Cutting a C₁₃H₁₃ radical with one hexagon into fragments: lower bounds in the Hubbard model

The molecule is C₁₃H₁₃, with the SMILES [CH2]C=C(C(=C)C=C)c1ccccc1. Its 13 carbons, numbered in that order, have one π orbital each, and the 13 bonds are 1–2–3–4–5, 6–7, 8–9–10–11–12–13, 3–8, 4–6 and 8–13. The Hamiltonian is H = −t Σ hᵢⱼ + U Σ nᵢ↑nᵢ↓, where hᵢⱼ = Σσ (c†ᵢσ cⱼσ + h.c.) hops along a bond. Here t = 1 and U = 8, so energies are in units of t.

We bound E₀, the lowest energy of this finite lattice model with 13 π electrons, using interacting pieces of at most six atoms.

Bounds are rounded outwards (lower ones down, upper ones up). Gaps and percentages come from the printed numbers.

From above, the best determinant found gives −3.188 and a matrix-product state of bond dimension 200 gives E₀ ≤ −4.258, with a hopping energy of −8.10. For a lower bound, put xᵢ = nᵢ − 1 and qᵢ = xᵢ²/2. Since Σxᵢ = 0, the on-site terms equal 8Σqᵢ. If H is cut into pieces, E₀ is at least the sum of their lowest eigenvalues, each taken over all electron numbers N and spins S (Anderson's bound).

Start with the stars (an atom and its neighbours). A piece that lies inside a larger one is dropped. Each term is shared equally among those of the 10 pieces that contain it. Like pieces share a row.

piece | how many | N, S | energy ≥
−h₁₂ − (1/2)h₂₃ + 8q₁ + 4q₂ + 2q₃ | 1 | 3, 1/2 | −0.71153
−(1/2)(h₂₃ + h₃₄ + h₃₈) + 4q₂ + 2(q₃ + q₈) + (8/3)q₄ | 1 | 4, 1 | −0.71372
−(1/2)(h₃₄ + h₄₆) − h₄₅ + 2q₃ + (8/3)q₄ + 8q₅ + 4q₆ | 1 | 4, 1 | −0.89707
−(1/2)(h₃₈ + h₈₉ + h₈,₁₃) + 2(q₃ + q₈) + (8/3)(q₉ + q₁₃) | 1 | 4, 1 | −0.75453
−(1/2)h₄₆ − h₆₇ + (8/3)q₄ + 4q₆ + 8q₇ | 1 | 3, 1/2 | −0.69941
−(1/2)(h₈₉ + h₉,₁₀) + 2q₈ + (8/3)(q₉ + q₁₀) | 2 | 3, 1/2 | −0.52816
−(1/2)(h₉,₁₀ + h₁₀,₁₁) + (8/3)(q₉ + q₁₀ + q₁₁) | 3 | 3, 1/2 | −0.49876

So E₀ ≥ −0.71153 − 0.71372 − 0.89707 − 0.75453 − 0.69941 − 2×0.52816 − 3×0.49876 = −6.32886. The pieces' ground states disagree: ⟨h₈₉⟩ is 0.80 in {3, 8, 9, 13} but 1.03 in {8, 9, 10} (the symmetry-averaged trial state has 0.60), and ⟨q₃⟩ is 0.020 in {1, 2, 3} but 0.102 in {2, 3, 4, 8} (the trial state has 0.044). Moving a little of a term to the piece where it contributes the higher energy raises the sum.

The next table tunes the shares, then adds a free-electron piece that spans the whole graph (its minimum is −Σ|one-electron levels|), and then lets overlapping pieces trade terms Sᵢ·Sⱼ, xᵢxⱼ and longer hops that cancel in the sum. A linking piece is a bond that those rings miss, with its neighbours if that makes at most six.

pieces | how many | atoms in each | equal | tuned | free piece | trades | gap/hopping energy | seconds
bonds | 13 | 2 | −11.080 | −10.770 | −10.163 | −10.163 | 73% | 1.9
stars | 10 | 3–4 | −6.329 | −5.064 | −5.064 | −4.972 | 8.8% | 3.7
connected triples | 16 | 3 | −6.948 | −5.735 | −5.735 | −5.684 | 18% | 5.3
hexagons with linking pieces | 5 | 5–6 | −5.536 | −4.544 | −4.544 | −4.468 | 2.6% | 36
connected sets of four | 23 | 4 | −6.816 | −4.877 | −4.877 | −4.735 | 5.9% | 22
bonds with all their neighbours | 10 | 4–6 | −6.103 | −4.688 | −4.688 | −4.583 | 4.0% | 28

For the hexagons with linking pieces, the three steps remove 78%, 0% and 6% of the equal shares' gap.

Here is a whole certificate on the hexagons with linking pieces, with the shares from the column “tuned” rounded. A piece's slack is its mean in the trial state less its bound.

piece | copies | N, S | energy ≥ | slack
−h₁₂ − 0.77h₂₃ − 0.18(h₃₄ + h₃₈) + 8q₁ + 7.83q₂ + 3.26q₃ + 0.18q₄ + 0.02q₈ | 1 | 5, 1/2 | −0.770 | 0.055
−0.01(h₂₃ + h₃₈ + h₄₆) − 0.03(h₃₄ + h₄₅) + 0.01q₂ + 0.17q₃ + 0.21q₄ + 0.3q₅ | 1 | 6, 0 | −0.031 | 0.004
−0.22h₂₃ − 0.23h₃₄ − 0.81h₃₈ − 0.55(h₈₉ + h₈,₁₃) + 0.16q₂ + 4.67q₃ − 0.06q₄ + 8.4q₈ + 0.72(q₉ + q₁₃) | 1 | 6, 0 | −0.767 | 0.158
−0.56h₃₄ − 0.97h₄₅ − 0.99h₄₆ − h₆₇ − 0.1q₃ + 7.67q₄ + 7.7q₅ + 8(q₆ + q₇) | 1 | 5, 1/2 | −1.243 | 0.022
−0.45(h₈₉ + h₈,₁₃) − (h₉,₁₀ + h₁₀,₁₁ + h₁₁,₁₂ + h₁₂,₁₃) − 0.42q₈ + 7.28(q₉ + q₁₃) + 8(q₁₀ + q₁₁ + q₁₂) | 1 | 5, 1/2 or 7, 1/2 | −1.735 | 0.048

So E₀ ≥ −0.770 − 0.031 − 0.767 − 1.243 − 1.735 = −4.546. The slacks add up to 0.287, which is this certificate's gap up to rounding, and 55% of that lies in the piece on {2, 3, 4, 8, 9, 13}. The best entry in the table of all the cuts gives −4.468 ≤ E₀ ≤ −4.258.